BC₃²²⁺ as a square: a lower bound from the local energy of a combination of Slater functions

An electron moves around these fixed nuclei, with positions (x, y, z) in bohr:
  1: charge 5 at (0.156, 0.156, 0)
  2: charge 6 at (−0.124, 0.156, 0)
  3: charge 6 at (−0.124, −0.124, 0)
  4: charge 6 at (0.156, −0.124, 0)
E is the ground-state energy. In atomic units, without the constant repulsion between the nuclei, H = −∇²/2 + V, where V is the sum over the nuclei of −(charge)/(distance from the nucleus). Write Δ for ∇².
A variational calculation with many Gaussians gives E ≈ −82.79 (computed). The task is to prove a lower bound without a basis set.

Terms that are alike share a coefficient, and are written as sums:
  Σ is over all the nuclei
  Σ_A is over nucleus 1
  Σ_B is over nuclei 2 and 4
  Σ_C is over nucleus 3
  Σ_K is over the pairs (1, 2) and (1, 4), 0.28 apart
  Σ_L is over the pairs (2, 3) and (4, 3), 0.28 apart
  Σ_M is over the pair (1, 3), 0.40 apart
  Σ_N is over the pair (2, 4), 0.40 apart
  Σ_T is over the triples (1, 2, 3) and (1, 4, 3)
Inside a sum, a, b and d are the electron's distances from the first, second and third nucleus. So |∇a| = 1 and Δa = 2/a, and c = ∇a·∇b is the cosine of the angle between the directions to the two nuclei. Also r² = x² + y² + z².

For a positive function P, which may have cusps but no kink across a surface, the local energy of φ = P is
  W = Hφ/φ = V − ΔP/(2P).
For any state ψ, integration by parts gives ⟨ψ|H − W|ψ⟩ = ∫|∇ψ − ψ∇φ/φ|²/2 ≥ 0, so E ≥ inf W (Barta's inequality). If P is a linear combination of fixed functions, W ≥ a given bound is one linear constraint on the coefficients for each point, so the best bound comes from linear programs, and needs no integrals. Only a few constraints are active. Adding a multiple of f to P changes W at the rate ((V − W)f − Δf/2)/P. The sum of these rates, weighted by the active constraints' Lagrange multipliers, is the rate at which the best bound starts to change, so it gives the coefficient's sign. The exception is an f that outgrows P far away, as a negative coefficient would then make P negative. Limits are for ε → 0⁺. Where W diverges, the constraint is that its leading coefficient is not negative, and the rates are those of that coefficient. The rates use the printed coefficients. Multipliers and optimized values are only computed. The multipliers add up to 1, apart from those where W diverges, and negligible ones are left out. “Proved” means that P > 0 and W ≥ the bound were verified for all configurations by interval arithmetic on boxes, with 1/r as a coordinate far away, and with each pole bounded through its coefficient. Proved bounds are rounded down, and the gaps and their percentages come from the bounds and E as printed.

Far away, W tends to −k²/2 if P falls off as exp(−kr), so the bound can only approach E if k ≤ √(−2E) ≈ 12.9. Start with equal orbitals on all the nuclei, P = Σ(exp(−12a)). At a nucleus, W has a pole with coefficient 12/P minus the charge. For one nucleus of each kind:
  nucleus 1: P ≈ 1.078, coefficient 6.132
  nucleus 2: P ≈ 1.078, coefficient 5.132
  nucleus 3: P ≈ 1.078, coefficient 5.132
No pole is negative, and E ≥ −128 is proved, which leaves a gap of 45 to the computed E. W is lowest at (0.01, 0.01, 0), 0.19 from nucleus 3, which is constraint (1).

Each new term comes from a scan of simple ones, with exponents and constants sized from the variational calculation. Every candidate in turn is added, with all the coefficients roughly optimized, and is set aside if that fails or makes them very large. One of the rest is picked by how close its bound comes to the computed E, with a penalty for a long formula. The other candidates shown are sampled afterwards, favouring those that gain, but leaving out any that beat it or nearly tie. Pairs of the candidates shown are tried too, though some may be skipped. A pair is kept only if it looks clearly better than those tried that include the term picked and have no tiny coefficient. The search also tries dropping a term that it added earlier. These tries are reported only when they are adopted.

Round 1. About 130 candidates are tried for a term βf, including these:
  f = Σ_T(exp(−4a − 4b − 4d)).
  f = Σ_K(exp(−12a − 6b)), Δf = Σ_K((−24/a − 12/b + 180 + 144c) exp(−12a − 6b)).
  f = Σ_M(exp(−6a − 6b)/(a + b)), Δf = Σ_M((−12/(a(a + b)) − 12/(b(a + b)) + 72(1 + c)/(a + b) − 2/(a(a + b)²) − 2/(b(a + b)²) + 24(1 + c)/(a + b)² + 4(1 + c)/(a + b)³) exp(−6a − 6b)).
  f = Σ_M((a² − b²) exp(−20a)), Δf = Σ_M((−120a + 40b²/a + 400a² − 400b² + 80bc) exp(−20a)).
  f = Σ_K(exp(−6a − 12b)), Δf = Σ_K((−12/a − 24/b + 180 + 144c) exp(−6a − 12b)).
With all the coefficients optimized again:
  f | rate at (1) | best β | bound
  Σ_T(exp(−4a − 4b − 4d)) | 32 | 8.1 | −92
  Σ_K(exp(−12a − 6b)) | 0.90 | no gain (meaning under about 1% of what is left to gain)
  Σ_M(exp(−6a − 6b)/(a + b)) | 61 | 1.5 | −105
  Σ_M((a² − b²) exp(−20a)) | 0.66 | 2.8 | −126
  Σ_K(exp(−6a − 12b)) | 1.1 | no gain
Keep Σ_T(exp(−4a − 4b − 4d)), so that P = Σ(exp(−12a)) + β Σ_T(exp(−4a − 4b − 4d)).
With β = 8, E ≥ −92.2 is proved, which leaves a gap of 9.4.
At the optimum, the active constraint is:
  (1) (−0.28, −0.05, 0), 0.17 from nucleus 3: multiplier 1

Round 2. About 120 candidates are tried for a term γf, including these:
  f = Σ_A(exp(−12a)), Δf = Σ_A((144 − 24/a) exp(−12a)).
  f = Σ_M(exp(−6a − 12b)), Δf = Σ_M((−12/a − 24/b + 180 + 144c) exp(−6a − 12b)).
  f = Σ_C(a exp(−12a)), Δf = Σ_C((2/a − 48 + 144a) exp(−12a)). It outgrows P far away, so γ ≥ 0.
  f = Σ_T((a + b + d) exp(−4a − 4b − 4d)). It outgrows P far away, so γ ≥ 0.
With all the coefficients optimized again:
  f | rate at (1) | best γ | bound
  Σ_A(exp(−12a)) | −0.23 | −0.61 | −92.1
  Σ_M(exp(−6a − 12b)) | −0.62 | −3.6 | −90.0
  Σ_C(a exp(−12a)) | 2.0 | 3.4 | −89.4
  Σ_T((a + b + d) exp(−4a − 4b − 4d)) | 1.2 | 4.5 | −88.5
Keep Σ_T((a + b + d) exp(−4a − 4b − 4d)), so that P = Σ(exp(−12a)) + β Σ_T(exp(−4a − 4b − 4d)) + γ Σ_T((a + b + d) exp(−4a − 4b − 4d)).
With γ = 4.5 and β = 6, E ≥ −88.5 is proved, which leaves a gap of 5.7.
At the optimum, the active constraints are:
  (1) (−0.05, −0.22, 0), 0.12 from nucleus 3: multiplier 0.63
  (2) (−0.144, 0.077, 0), 0.081 from nucleus 2: multiplier 0.37

Round 3. So far k = 12. Try other values in P = Σ(exp(−ka)) + β Σ_T(exp(−ka/3 − kb/3 − kd/3)) + γ Σ_T((a + b + d) exp(−ka/3 − kb/3 − kd/3)), with k/3 rounded up to two digits, optimizing the coefficients for each:
  k = 9.2: −94.9
  k = 10: −89.9
  k = 11: −88.1
  k = 12: −88.5
Keep k = 11, so that P = Σ(exp(−11a)) + β Σ_T(exp(−3.7a − 3.7b − 3.7d)) + γ Σ_T((a + b + d) exp(−3.7a − 3.7b − 3.7d)).
With γ = 0.6 and β = 6.6, E ≥ −88.2 is proved, which leaves a gap of 5.4.
At the optimum, the active constraints are:
  (1) (−0.03, −0.21, 0), 0.13 from nucleus 3: multiplier 0.82
  (2) (−0.13, 0.09, 0), 0.066 from nucleus 2: multiplier 0.18

Round 4. About 120 candidates are tried for a term δf, including these:
  f = Σ_K((a + b) exp(−5.5a − 5.5b)), Δf = Σ_K((2/a − 11(a + b)/a + 2/b − 11(a + b)/b − 22(1 + c) + 60.5(1 + c)(a + b)) exp(−5.5a − 5.5b)). It outgrows P far away, so δ ≥ 0.
  f = Σ_L(exp(−5.5a − 5.5b)), Δf = Σ_L((−11/a − 11/b + 60.5(1 + c)) exp(−5.5a − 5.5b)).
  f = exp(−20√(0.03 + r²)), Δf = (400r²/(0.03 + r²) + 20r²/((0.03 + r²)√(0.03 + r²)) − 60/√(0.03 + r²)) exp(−20√(0.03 + r²)).
  f = Σ_K(exp(−5.5a − 5.5b)/(a + b)), Δf = Σ_K((−11/(a(a + b)) − 11/(b(a + b)) + 60.5(1 + c)/(a + b) − 2/(a(a + b)²) − 2/(b(a + b)²) + 22(1 + c)/(a + b)² + 4(1 + c)/(a + b)³) exp(−5.5a − 5.5b)).
  f = exp(−20√(0.1 + r²)), Δf = (400r²/(0.1 + r²) + 20r²/((0.1 + r²)√(0.1 + r²)) − 60/√(0.1 + r²)) exp(−20√(0.1 + r²)).
  f = Σ_C(exp(−11a)/(0.2 + a)), Δf = Σ_C((−22/(a(0.2 + a)) + 121/(0.2 + a) − 2/(a(0.2 + a)²) + 22/(0.2 + a)² + 2/(0.2 + a)³) exp(−11a)).
With all the coefficients optimized again:
  f | rates at (1), (2) | weighted sum | best δ | bound
  Σ_K((a + b) exp(−5.5a − 5.5b)) | −0.42, −1.0 | −0.52 | no gain
  Σ_L(exp(−5.5a − 5.5b)) | 4.5, 3.6 | 4.3 | 0.48 | −86.5
  exp(−20√(0.03 + r²)) | −0.19, −0.24 | −0.20 | −3.4 | −87.5
  Σ_K(exp(−5.5a − 5.5b)/(a + b)) | −4.1, −5.0 | −4.3 | no gain
  exp(−20√(0.1 + r²)) | −0.0036, −0.012 | −0.0051 | −170 | −87.4
  Σ_C(exp(−11a)/(0.2 + a)) | −6.6, −12 | −7.6 | −0.036 | −88.0
Keep Σ_L(exp(−5.5a − 5.5b)), so that P = Σ(exp(−11a)) + β Σ_T(exp(−3.7a − 3.7b − 3.7d)) + γ Σ_T((a + b + d) exp(−3.7a − 3.7b − 3.7d)) + δ Σ_L(exp(−5.5a − 5.5b)).
With δ = 0.5, γ = −0.08 and β = 6, E ≥ −86.6 is proved, which leaves a gap of 3.8.
At the optimum, the active constraints are:
  (1) (−0.04, 0.21, 0), 0.10 from nucleus 2: multiplier 0.62
  (2) (−0.23, −0.05, 0), 0.13 from nucleus 3: multiplier 0.24
  (3) (−0.13, −0.13, 0.13), 0.13 from nucleus 3: multiplier 0.14

Round 5. The term Σ_T((a + b + d) exp(−3.7a − 3.7b − 3.7d)) now adds little, as the others alone can reach −86.5.
Drop it, so that P = Σ(exp(−11a)) + β Σ_T(exp(−3.7a − 3.7b − 3.7d)) + δ Σ_L(exp(−5.5a − 5.5b)).
With δ = 0.5 and β = 6, E ≥ −86.6 is proved, which leaves a gap of 3.8.
At the optimum, the active constraints are:
  (1) (−0.04, 0.21, 0), 0.10 from nucleus 2: multiplier 0.66
  (2) (−0.23, −0.05, 0), 0.13 from nucleus 3: multiplier 0.29
  (3) (−0.13, −0.13, 0.12), 0.12 from nucleus 3: multiplier 0.05

Round 6. About 120 candidates are tried for a term γf, including these:
  f = Σ_C(exp(−11a)), Δf = Σ_C((121 − 22/a) exp(−11a)).
  f = Σ_M(exp(−5.5a − 5.5b)/(a + b)), Δf = Σ_M((−11/(a(a + b)) − 11/(b(a + b)) + 60.5(1 + c)/(a + b) − 2/(a(a + b)²) − 2/(b(a + b)²) + 22(1 + c)/(a + b)² + 4(1 + c)/(a + b)³) exp(−5.5a − 5.5b)).
  f = Σ_L(exp(−11a − 5.5b)), Δf = Σ_L((−22/a − 11/b + 151.25 + 121c) exp(−11a − 5.5b)).
  f = Σ_L(ab exp(−5.5a − 5.5b)), Δf = Σ_L((2a/b + 2b/a − 11a(2 + c) − 11b(2 + c) + 2c + 60.5ab(1 + c)) exp(−5.5a − 5.5b)). It outgrows P far away, so γ ≥ 0.
With all the coefficients optimized again:
  f | rates at (1), (2), (3) | weighted sum | best γ | bound
  Σ_C(exp(−11a)) | −1.1, 3.1, 4.8 | 0.41 | no gain
  Σ_M(exp(−5.5a − 5.5b)/(a + b)) | −2.3, −1.8, −1.3 | −2.1 | −0.78 | −85.5
  Σ_L(exp(−11a − 5.5b)) | −1.2, −0.10, −1.2 | −0.88 | −0.12 | −86.4
  Σ_L(ab exp(−5.5a − 5.5b)) | −0.086, 0.080, 0.044 | −0.031 | no gain
Keep Σ_M(exp(−5.5a − 5.5b)/(a + b)), so that P = Σ(exp(−11a)) + β Σ_T(exp(−3.7a − 3.7b − 3.7d)) + δ Σ_L(exp(−5.5a − 5.5b)) + γ Σ_M(exp(−5.5a − 5.5b)/(a + b)).
With γ = −0.8, δ = 1 and β = 7.1, E ≥ −85.6 is proved, which leaves a gap of 2.8.
At the optimum, the active constraints are:
  (1) (−0.04, 0.22, 0), 0.11 from nucleus 2: multiplier 0.59
  (2) (−0.11, −0.11, 0.1), 0.10 from nucleus 3: multiplier 0.29
  (3) (−0.07, −0.07, 0), 0.076 from nucleus 3: multiplier 0.12

Round 7. About 120 candidates are tried for a term ηf, including these:
  f = Σ_C(a³ exp(−11a)), Δf = Σ_C((12a − 88a² + 121a³) exp(−11a)). It outgrows P far away, so η ≥ 0.
  f = Σ_A(a exp(−20a)), Δf = Σ_A((2/a − 80 + 400a) exp(−20a)).
  f = Σ_L((a − b)² exp(−5.5a − 5.5b)), Δf = Σ_L((4(a − b)/a − 11(a − b)²/a − 4(a − b)/b − 11(a − b)²/b + 4(1 − c) + 60.5(1 + c)(a − b)²) exp(−5.5a − 5.5b)).
  f = Σ_N(exp(−11a − 5.5b) + exp(−5.5a − 11b)), Δf = Σ_N((−22/a − 11/b + 151.25 + 121c) exp(−11a − 5.5b) + (−11/a − 22/b + 151.25 + 121c) exp(−5.5a − 11b)).
  f = Σ_N((a + b) exp(−5.5a − 5.5b)), Δf = Σ_N((2/a − 11(a + b)/a + 2/b − 11(a + b)/b − 22(1 + c) + 60.5(1 + c)(a + b)) exp(−5.5a − 5.5b)). It outgrows P far away, so η ≥ 0.
With all the coefficients optimized again:
  f | rates at (1), (2), (3) | weighted sum | best η | bound
  Σ_C(a³ exp(−11a)) | −0.0082, −0.059, −0.051 | −0.028 | no gain
  Σ_A(a exp(−20a)) | −0.15, −0.016, −0.036 | −0.097 | −3.2 | −85.38
  Σ_L((a − b)² exp(−5.5a − 5.5b)) | 0.12, 0.18, 0.035 | 0.13 | 10 | −84.92
  Σ_N(exp(−11a − 5.5b) + exp(−5.5a − 11b)) | 0.010, −0.64, −0.76 | −0.27 | −0.17 | −85.49
  Σ_N((a + b) exp(−5.5a − 5.5b)) | 0.12, −0.24, −0.59 | −0.070 | no gain
Keep Σ_L((a − b)² exp(−5.5a − 5.5b)), so that P = Σ(exp(−11a)) + β Σ_T(exp(−3.7a − 3.7b − 3.7d)) + δ Σ_L(exp(−5.5a − 5.5b)) + γ Σ_M(exp(−5.5a − 5.5b)/(a + b)) + η Σ_L((a − b)² exp(−5.5a − 5.5b)).
With η = 10, γ = −1, δ = 1.4 and β = 9.7, E ≥ −85 is proved, which leaves a gap of 2.2.
At the optimum, the active constraints are:
  (1) (−0.067, 0.224, 0), 0.089 from nucleus 2: multiplier 0.6
  (2) (−0.04, −0.04, 0), 0.12 from nucleus 3: multiplier 0.23
  (3) (0, −0.23, 0), 0.16 from nucleus 3: multiplier 0.17

Round 8. About 120 candidates are tried for a term ζf, including these:
  f = Σ_N(exp(−20a − 20b)), Δf = Σ_N((−40/a − 40/b + 800 + 800c) exp(−20a − 20b)).
  f = Σ_M(exp(−11b)/(0.5 + a)), Δf = Σ_M((−22/(b(0.5 + a)) + 121/(0.5 + a) − 2/(a(0.5 + a)²) + 22c/(0.5 + a)² + 2/(0.5 + a)³) exp(−11b)).
  f = Σ_L(ab exp(−10a − 10b)), Δf = Σ_L((2a/b + 2b/a − 20a(2 + c) − 20b(2 + c) + 2c + 200ab(1 + c)) exp(−10a − 10b)).
  f = Σ_B(exp(−11a)/(0.5 + a)), Δf = Σ_B((−22/(a(0.5 + a)) + 121/(0.5 + a) − 2/(a(0.5 + a)²) + 22/(0.5 + a)² + 2/(0.5 + a)³) exp(−11a)).
  f = Σ_L((a − b) exp(−11a)), Δf = Σ_L((2/a − 2/b − 44 + 22b/a + 121a − 121b + 22c) exp(−11a)).
  f = Σ_L(exp(−11a − 5.5b)).
With all the coefficients optimized again:
  f | rates at (1), (2), (3) | weighted sum | best ζ | bound
  Σ_N(exp(−20a − 20b)) | −0.0074, 0.0027, −0.0019 | −0.0041 | −34 | −84.82
  Σ_M(exp(−11b)/(0.5 + a)) | −1.1, 1.2, −0.81 | −0.52 | −0.78 | −84.63
  Σ_L(ab exp(−10a − 10b)) | 0.00088, 0.022, 0.037 | 0.012 | 63 | −84.34
  Σ_B(exp(−11a)/(0.5 + a)) | 9.2, −5.8, −3.6 | 3.6 | 0.14 | −84.63
  Σ_L((a − b) exp(−11a)) | −3.2, 0.99, 1.3 | −1.5 | −0.71 | −84.28
  Σ_L(exp(−11a − 5.5b)) | −0.88, 0.18, 0.56 | −0.39 | −0.35 | −84.82
Keep Σ_L((a − b) exp(−11a)), so that P = Σ(exp(−11a)) + β Σ_T(exp(−3.7a − 3.7b − 3.7d)) + δ Σ_L(exp(−5.5a − 5.5b)) + γ Σ_M(exp(−5.5a − 5.5b)/(a + b)) + η Σ_L((a − b)² exp(−5.5a − 5.5b)) + ζ Σ_L((a − b) exp(−11a)).
With ζ = −0.7, η = 13, γ = −1.2, δ = 2.2 and β = 11.8, E ≥ −84.31 is proved, which leaves a gap of 1.5.

So far, P = Σ(exp(−11a)) + 11.8 Σ_T(exp(−3.7a − 3.7b − 3.7d)) + 2.2 Σ_L(exp(−5.5a − 5.5b)) − 1.2 Σ_M(exp(−5.5a − 5.5b)/(a + b)) + 13 Σ_L((a − b)² exp(−5.5a − 5.5b)) − 0.7 Σ_L((a − b) exp(−11a))
gives E ≥ −84.31. The gap is 1.8% of the binding energy, −E.

The search went further. Those steps are left out, as each gained little or was not proved, but they did lead to a better bound. The best one proved is E ≥ −84.11, which leaves a gap of 1.3, and comes from
  P = Σ(exp(−11a)) + 11.7 Σ_T(exp(−3.7a − 3.7b − 3.7d)) + 1.86 Σ_L(exp(−5.5a − 5.5b)) − 1.2 Σ_M(exp(−5.5a − 5.5b)/(a + b)) + 14 Σ_L((a − b)² exp(−5.5a − 5.5b)) − 0.5 Σ_L((a − b) exp(−11a)) + 30 Σ_L(ab exp(−10a − 10b)).